7 repelling beads joined by 11 springs

Classical beads a to g move in three dimensions. Each of the springs ab, ad, ae, bc, bd, be, cd, ce, cf, de, fg has the energy r²/2, and each of the 21 pairs of beads adds 1/r³, r being their distance. Springs can cross. Enclose the lowest energy E₀.

Bounds are rounded outwards (lower ones down, upper ones up), the best c down, and energies in other dimensions up. Gaps come from the printed bounds.

For any w > 0, 1/r³ ≥ m(w) − wr²/2 with m = (5/2)(w/3)^(3/5), and equality at w = 3/r⁵. Giving each pair a weight w leaves Σ m(w) plus a quadratic form in the positions, with the matrix Ω = L − L(w), where L is the springs' graph Laplacian and L(w) that of the weights. So Ω ⪰ 0 proves E₀ ≥ Σ m(w).

Equal weights. The degrees are 3, 4, 4, 4, 4, 2, 1, and det(λ − L) = λ(λ − 5)²(λ⁴ − 12λ³ + 47λ² − 66λ + 21). Its lowest nonzero root, 0.44239, must cover the eigenvalue 7w of L(w), so w = 0.06319 (rounded down) and E₀ ≥ 5.17.

Paths. There are 11, 5, 4, 1 pairs at graph distances D = 1, 2, 3, 4. Try w = c/D⁵. By Cauchy–Schwarz a pair's r² is at most D times the sum of r² along a shortest path, so it loads each spring there by c/D⁴, shared equally among such paths. The loads, divided by c, are
cf: 1 + 4/16 + 4/81 + 1/256 = 1.3033
fg: 1 + 1/16 + 3/81 + 1/256 = 1.1034
bc cd ce: 1 + (4/3)/16 + (4/3)/81 + (1/3)/256 = 1.1011
ab ad ae: 1 + (1/3)/16 + (1/3)/81 + (1/3)/256 = 1.0263
bd be de: 1
Loads up to 1 keep Ω ⪰ 0, so c ≈ 0.7673. The unrounded c gives m ≈ 1.1032, 0.1379, 0.0409, 0.0172 and E₀ ≥ 13.00. Testing Ω directly allows c = 0.8415, for 13.74.

Free weights. E is convex in the Gram matrix of the beads, so its minimum in 6 dimensions is easy to find, and its unrounded distances give the best w, here rounded down.
pairs | D | r | w | m
ab ad ae | 1 | 1.261 | 0.942 | 1.2477
bc cd ce | 1 | 1.284 | 0.86 | 1.1813
bd be de | 1 | 1.233 | 1.05 | 1.3316
cf | 1 | 1.327 | 0.728 | 1.0689
fg | 1 | 1.270 | 0.907 | 1.2196
ac | 2 | 2.109 | 0.0719 | 0.2665
bf df ef | 2 | 2.499 | 0.0307 | 0.1599
cg | 2 | 2.597 | 0.0253 | 0.1424
af | 3 | 3.436 | 0.00626 | 0.0616
bg dg eg | 3 | 3.734 | 0.00413 | 0.0480
ag | 4 | 4.706 | 0.00129 | 0.0239
Ω has the diagonal 0.095, 0.063, 0.595, 0.063, 0.063, 0.267, 0.054, and exact elimination finds only the positive pivots 0.09, 0.03, 0.207, 0.01, 0.009, 0.005. So E₀ ≥ 14.688. Weights of 14 digits (<0.01 s) give 14.703079, and with the best of 150 descents in 3D,
14.703079 ≤ E₀ ≤ 14.703080.

Relative to the upper bound, the gap is 65% with equal weights, 12% with paths, 6.6% with the best c and under 0.0001% with free weights. The relaxed optimum spans 3 dimensions (numerically), with Σx² = 16.1, 0.760, 0.760 along its principal axes. The best energies found in 1D (22.1742) and in 2D (16.2221) obey the same bound.